⁵³Fe in the f7/2–p3/2 shell model with pairing and quadrupole forces, spin 1/2

⁵³Fe is modelled as six protons and seven neutrons outside an inert ⁴⁰Ca core, in the finite basis of the orbits 0f7/2 and 1p3/2 at ε = 0 and 2.1 MeV. They interact only through isovector pairing of time-reversed states, with G = 0.3 MeV (so that a J = 0 pair in one orbit gains (j + ½)G), and the force −0.12 MeV·(r₁r₂/b²)² P₂(cos θ₁₂) between distinct nucleons, for oscillator orbitals of length b. Bound E, the lowest of the 1,979 levels with spin I = 1/2.

After allowing for any numerical error, bounds are rounded outwards (lower ones down, upper ones up). Gaps come from the printed numbers, and each set of other percentages is rounded to sum to 100%, counting any unlisted rest.

Diagonal elements of the interaction V, in MeV:
f7/2–f7/2, J = 0…7: −1.78, −0.47, −0.27, −0.03, 0.19, 0.30, 0.19, −0.27
f7/2–p3/2, J = 2…5: −0.33, 0.05, 0.49, −0.59 (T = 0) and −0.36, 0.18, 0.12, 0.27 (T = 1)
p3/2–p3/2, J = 0…3: −1.09, −0.10, 0.29, −0.10
Between J = 0 pairs in f7/2, p3/2, V ≈ [−1.78, −1.46; −1.46, −1.09].

Average over all determinants of protons (f7/2)⁶, neutrons (f7/2)⁷. Pair counts times means of the unrounded V, isospin 0 then 1, are 23.625·(−0.0643) + 54.375·0.0398 for f7/2–f7/2. With Σε = 0, this centroid, taken without regard to spin, is 0.65.

H is the sum over 78 pairs of V + (ε₁ + ε₂)/12, whose lowest eigenvalues, with their (J, T), are at least −2.808 (0, 1), −0.755 (1, 0), −0.673 (5, 0) and −0.660 (2, 1). So E ≥ 78·(−2.808) ≥ −219.03. By Sasaki's bound one pair state holds at most (13 − 1)/2 = 6 pairs, so filling the multiplets gives E ≥ 18·(−2.808) + 18·(−0.755) + 42·(−0.673) ≥ −92.40.

Minimizing ⟨H⟩ over two-body density matrices that obey necessary conditions gives a lower bound. Coupled to good angular momentum, the matrix has 30 entries, with ⟨I²⟩ = 3/4 and ⟨T²⟩ ≥ 3/4. D, Q and G require ⟨O†O⟩ ≥ 0 for O = aa, a†a† and a†a, and T1 and T2 require ⟨O†O + OO†⟩ ≥ 0 for a†a†a† and a†a†a, in blocks labelled by the rank and isospin of O. Where a row's optimum clearly violates a block not yet imposed, one is named.
conditions | blocks, largest size | E ≥ | gap | violated eigenvalue | time
D | 12, 3 | −127.96 | 2525% | G(1, 0): −7.7 | 10 ms
DQ | 24, 3 | −90.47 | 1760% | G(1, 0): −4.5 | 20 ms
DG | 28, 4 | −17.27 | 266% | Q(4, 1): −0.097 | 30 ms
DQG | 40, 4 | −15.94 | 239% | T2(5/2, 1/2): −0.28 | 30 ms
+T1 | 58, 12 | −11.80 | 154% | T2(9/2, 1/2): −0.11 | 60 ms
+T2 | 79, 34 | −8.95 | 96% | – | 0.2 s
From above, diagonalization (56,365 states, 19 s) gives −4.25. So −8.95 ≤ E ≤ −4.25 MeV, with the lower bound from the +T2 row, whose own certificate isn't printed. Gaps to that upper bound are shares of 4.90 MeV, the trial state's gain below the centroid.

In the trial state, the DQG certificate's squares make up its gap of 11.69 MeV (G 84%, Q 14%, D 2%). Of its 16 G blocks, these matter most. Listed, from unrounded values, are the lowest eigenvalue at the DQ optimum, the MeV lost if the block is dropped, its squares' value in the trial state, and the main transitions in its leading square.
block | eigenvalue | loss | value | transitions
(3, 0) | −4.50 | 1.8 | 1.76 | 52% p3/2→p3/2, 26% p3/2→f7/2, 12% f7/2→p3/2
(5, 0) | −2.49 | 0.86 | 1.68 | 47% p3/2→f7/2, 32% f7/2→p3/2, 21% f7/2→f7/2
(1, 1) | −1.80 | 0.67 | 0.51 | 80% f7/2→f7/2, 20% p3/2→p3/2
(2, 1) | −0.52 | 0.60 | 0.97 | 41% p3/2→f7/2, 41% f7/2→f7/2, 17% p3/2→p3/2
(3, 1) | −1.17 | 0.57 | 1.55 | 40% p3/2→p3/2, 24% p3/2→f7/2, 23% f7/2→f7/2
(5, 1) | −0.52 | 0.57 | 1.63 | 53% p3/2→f7/2, 29% f7/2→p3/2, 18% f7/2→f7/2
(1, 0) | −4.50 | 0.45 | 0.30 | 80% f7/2→f7/2, 20% p3/2→p3/2
(4, 0) | −2.49 | 0.30 | 0.74 | 80% p3/2→f7/2, 20% f7/2→f7/2

The orbits' occupations (uncertified), and the number of pairs in the fullest J = 0 isotriplet:
optimum | f7/2 | p3/2 | pairs
DQ | 9.00 | 4.00 | 34.13
DQG | 9.32 | 3.68 | 4.41
+T1 | 10.86 | 2.14 | 4.23
+T2 | 11.26 | 1.74 | 3.29
diagonalization | 10.88 | 2.12 | 2.38

With ⟨H⟩ ≤ −4.25 added, the last rung proves that the lowest state has, on average, 8.26 to 12.95 nucleons in f7/2 and 0.05 to 4.74 in p3/2.